Closed-form bounds for a C₁₄H₁₄ non-Kekulé diradical with one hexagon in the Hubbard model

The molecule is C₁₄H₁₄, with the SMILES [CH2]C([CH2])=CC1=CC(=CC=C)C(=C)C=C1. Its 14 carbons, numbered in that order, have one π orbital each, and the 14 bonds are 1–2–3, 4–5–…–10, 11–12, 13–14, 2–4, 5–14, 7–11 and 11–13. The Hamiltonian is H = −t Σ hᵢⱼ + U Σ nᵢ↑nᵢ↓, where hᵢⱼ = Σσ (c†ᵢσ cⱼσ + h.c.) hops along a bond. Here t = 1 and U = 6, so energies are in units of t.

We bracket E₀, the lowest energy of this finite lattice model with 14 π electrons, from the bond graph and its spectrum. Working figures are rounded, while bounds come from interval arithmetic.

Bounds are rounded outwards (lower ones down, upper ones up), and working figures to the nearest. Gaps and percentages come from the printed bounds.

The graph is bipartite, with the eight atoms 1, 3, 4, 6, 8, 10, 11 and 14 on one sublattice and six on the other, so by Lieb's theorem the ground state has spin 1. Its adjacency matrix A has two zero eigenvalues, and the others are ±x, where y = x² solves y⁶ − 14y⁵ + 73y⁴ − 178y³ + 206y² − 97y + 9 = 0. So x = 2.3028, 1.8794, 1.5321, 1.3028, 1 and 0.3473. Dropping the repulsion gives E₀ ≥ −2Σx ≥ −16.729.

At half filling the repulsion equals 3Σ(nᵢ − 1)². Give each atom all of its repulsion and half of each hop. Its d neighbours act as one orbital with hopping √d/2, so that star's lowest energy is 1.5 − √(2.25 + d). With four of degree 1, six of degree 2 and four of degree 3, E₀ ≥ −4×0.3028 − 6×0.5616 − 4×0.7913 = −7.7460.

Langer and Mattis's bound splits H − 21 by spin, into two copies of Tσ + 1.5Σsᵢ(nᵢσ − ½), where Tσ is one spin's hopping and sᵢ = 2nᵢ,−σ − 1 = ±1 is conserved. With s the diagonal matrix of those signs, each is at least −½tr√(A² + 2.25 − 1.5(As + sA)). Changing sign on one sublattice reverses only the last term, so by concavity it can be dropped:
E₀ ≥ 21 − tr√(A² + 2.25) ≈ 21 − 2(2.7483 + 2.4046 + 2.1441 + 1.9868 + 1.8028 + 1.5397) − 2×1.5 = −7.2526, and the certified bound is E₀ ≥ −7.253.

Counting closed walks avoids the eigenvalues. From tr A² = 28, Jensen's inequality gives E₀ ≥ 21 − 14√(2 + 2.25) ≥ −7.862. The graph has 14 bonds, 18 two-bond paths, 20 three-bond paths, four three-armed stars and one 6-cycle, so tr A⁴ = 2×14 + 4×18 = 100 and tr A⁶ = 2×14 + 12×18 + 6×20 + 12×4 + 12×1 = 424. The Gauss rule with these moments of y = x² has nodes at the roots of 77y² − 392y + 234, 0.6906 and 4.4003, with weights 9.0585 and 4.9415. It can only overestimate √(y + 2.25), whose fourth derivative is negative, so E₀ ≥ −7.277, which recovers 96% of the 0.609 that Jensen lost.

For upper bounds, let the two spins fill the negative levels of −A with opposite staggered potentials ±Δ. At Δ = 2.7, with ω = √(x² + Δ²), each eigenvalue ±x contributes −x²/ω to the hopping energy and Δ/ω to the total staggered moment.

x | eigenvalues | ω | x²/ω | Δ/ω
2.3028 | 2 | 3.5486 | 1.4944 | 0.7609
1.8794 | 2 | 3.2897 | 1.0737 | 0.8207
1.5321 | 2 | 3.1044 | 0.7561 | 0.8697
1.3028 | 2 | 2.9979 | 0.5662 | 0.9006
1.0000 | 2 | 2.8792 | 0.3473 | 0.9378
0.3473 | 2 | 2.7222 | 0.0443 | 0.9918
0.0000 | 2 | 2.7000 | 0.0000 | 1.0000

The hopping energy is −8.5640, and the moment per atom is m = 0.89736. Each atom's double occupancy is (1 − mᵢ²)/4, and uneven moments only lower the total, so this spin-density wave's repulsion is at most 21(1 − m²) ≈ 4.0896, and E₀ ≤ −4.474. A self-consistent unrestricted determinant reaches −4.504, with |n↑ − n↓| = 0.95 (1, 3, 12), 0.94 (10), 0.90 (4), 0.89 (6, 8, 9, 13, 14) and 0.84 (2, 5, 7, 11) on the atoms in brackets.

A product of singlets puts the six-electron ground state on the hexagon {5, 6, 7, 11, 13, 14} (at most −2.6485) and the two-electron one on 2–4 and 9–10 (3 − √13 = −0.6056 each), and leaves one electron on each of atoms 1, 3, 8 and 12. The other six bonds average to zero, so E₀ ≤ −3.859.

With the unrestricted determinant, −7.253 ≤ E₀ ≤ −4.504, a gap of 61% of that state's binding energy from separate atoms. The ground state is also a trial state at any other U′, with energy E₀ + (U′ − 6)D, where D = Σ⟨nᵢ↑nᵢ↓⟩. Langer and Mattis's bound is −12.071 at U′ = 2 and −2.708 at U′ = 20, so (−2.708 + 4.504)/14 ≤ D ≤ (−4.504 + 12.071)/4. The mean double occupancy D/14 therefore lies between 0.009 and 0.136.